Ground state of 18 particles with the Coulomb repulsion 1/r on a prolate spheroid

18 identical classical particles lie on the spheroid ρ² + (z/2)² = 1 (ρ is the distance from the z axis). Each of the 153 pairs adds v = 1/r, with r the straight-line distance. Enclose the lowest energy E₀ over all configurations.

Bounds are rounded outwards (lower ones down, upper ones up). Gaps come from the printed bounds.

The tangent in r² at r = 2.91 gives v ≥ 0.51546 − 0.020291r² (rounded outwards). All points lie in a ball of squared radius 4, so Σ_pairs r² ≤ 1296, and E₀ ≥ 52.5. A regular 18-gon at ρ = 1 has the distances 0.347, 0.684, 1, 1.286, 1.532, 1.732, 1.879, 1.97, 2. Unrounded, they give v = 2.8794, 1.4619, 1.0000, 0.77786, 0.65270, 0.57735, 0.53209, 0.50771, 0.50000, so E₀ ≤ 155.6.

The best of 600 numerical descents (point group C2), with its particles grouped by place on the meridian, and with distances and energies from the unrounded positions:
particles | ρ | z | azimuths φ (°) | nearest r | Σv within
1 | 0.079 | 1.994 | 154 | 0.842 | 0
4 | 0.64 to 0.76 | 1.29 to 1.54 | 0 91 178 266 | 0.84 to 0.99 | 5.4597
4 | 0.96 to 0.98 | 0.37 to 0.55 | 37 129 234 316 | 1.17 to 1.2 | 3.9716
4 | 0.96 to 0.98 | −0.55 to −0.37 | 79 184 275 356 | 1.17 to 1.2 | 3.9716
4 | 0.64 to 0.76 | −1.54 to −1.29 | 46 135 221 313 | 0.84 to 0.99 | 5.4597
1 | 0.079 | −1.994 | 159 | 0.842 | 0
Pairs between rows add 71.5060. The total, verified and rounded up, gives E₀ ≤ 90.369.

Let K(x, x′) = Σ_m K_m(s, s′) cos m(φ − φ′), s being the place on the meridian. If each K_m is a positive semidefinite form in a few functions of s, then Σ_ij K, with i = j included, is a sum of squares. Subtracting it and sharing the one-body terms among the pairs gives E₀ ≥ 153 min [v − 2K(x, x′) + W(x) + W(x′)] with W = −K(x, x)/17. With functions adapted to the trial configuration above, a semidefinite program picks K at sampled positions, and the minimum is then bounded rigorously on small cells that cover all positions. Its dual, the relaxed optimum, is a pair distribution that no configuration need have. The table gives its (uncertified) particle count and mean z in zones cut midway between the rows above. Gaps are relative to 18a|v′(a)| = 18.3, with a = 0.985 the median nearest distance.
functions for m = 0, 1, … | relaxed optimum | lower bound | gap | seconds
5 3 | 2.14 at 1.96, 2.24 at 1.33, 4.76 at 0.42, 3.72 at −0.34, 2.94 at −1.22, 2.2 at −1.96 | 84.51 | 32% | 7.5
7 4 3 | 1.46 at 1.9, 3.03 at 1.47, 4.6 at 0.51, 4.34 at −0.53, 3.16 at −1.46, 1.41 at −1.9 | 88.14 | 12% | 8.3
9 7 5 4 1 | 1.22 at 1.99, 4.69 at 1.29, 3 at 0.35, 3.19 at −0.33, 4.68 at −1.3, 1.22 at −1.99 | 90.094 | 1.5% | 9.4
12 10 9 7 5 4 2 | 1.03 at 1.99, 3.94 at 1.41, 4.03 at 0.49, 4.13 at −0.5, 3.84 at −1.42, 1.03 at −1.99 | 90.294 | 0.41% | 15
13 12 12 11 10 8 7 5 3 1 | 0.96 at 1.99, 3.94 at 1.43, 4.11 at 0.49, 4.1 at −0.5, 3.91 at −1.43, 0.98 at −1.98 | 90.314 | 0.30% | 25

Of the best kernel's gap of 0.055 (with shares from unrounded values), 26% is the trial's Σ_ij K, led by m = 0 (11%) and m = 3 (5%). Passing from sampled positions to whole cells loses 50%, and the rest is pairs above the minimum.

The number n of particles with |z| < 2 cos(11π/32) ≈ 0.943 is 8 in the trial and 8.32 in the best kernel's relaxed optimum. Adding up the table's zones by their means would give 8.21, but the cut runs through a zone. Once n is fixed, pairs with two, one or no particles there can have separate minima. For n = 8 a new kernel gives 28 × 0.590347 + 80 × 0.590348 + 45 × 0.590308 ≥ 90.321. One more kernel is made for n = 0 to 7 together and one for n = 9 to 18 together (74 s in all), and each n takes the best bound from any kernel, the earlier ones included:
n | E, at least
0 | 90.372
1 | 90.364
2 | 90.356
3 | 90.349
4 | 90.342
5 | 90.335
6 | 90.328
7 to 9 | 90.321
10 | 90.327
11 | 90.332
12 | 90.337
13 | 90.341
14 | 90.345
15 | 90.349
16 | 90.352
17 | 90.355
18 | 90.357
Bounds above 90.369 rule out all but n = 1 to 18 for a ground state. In all, 90.321 ≤ E₀ ≤ 90.369, a gap of 0.26% against the tangent's 207%.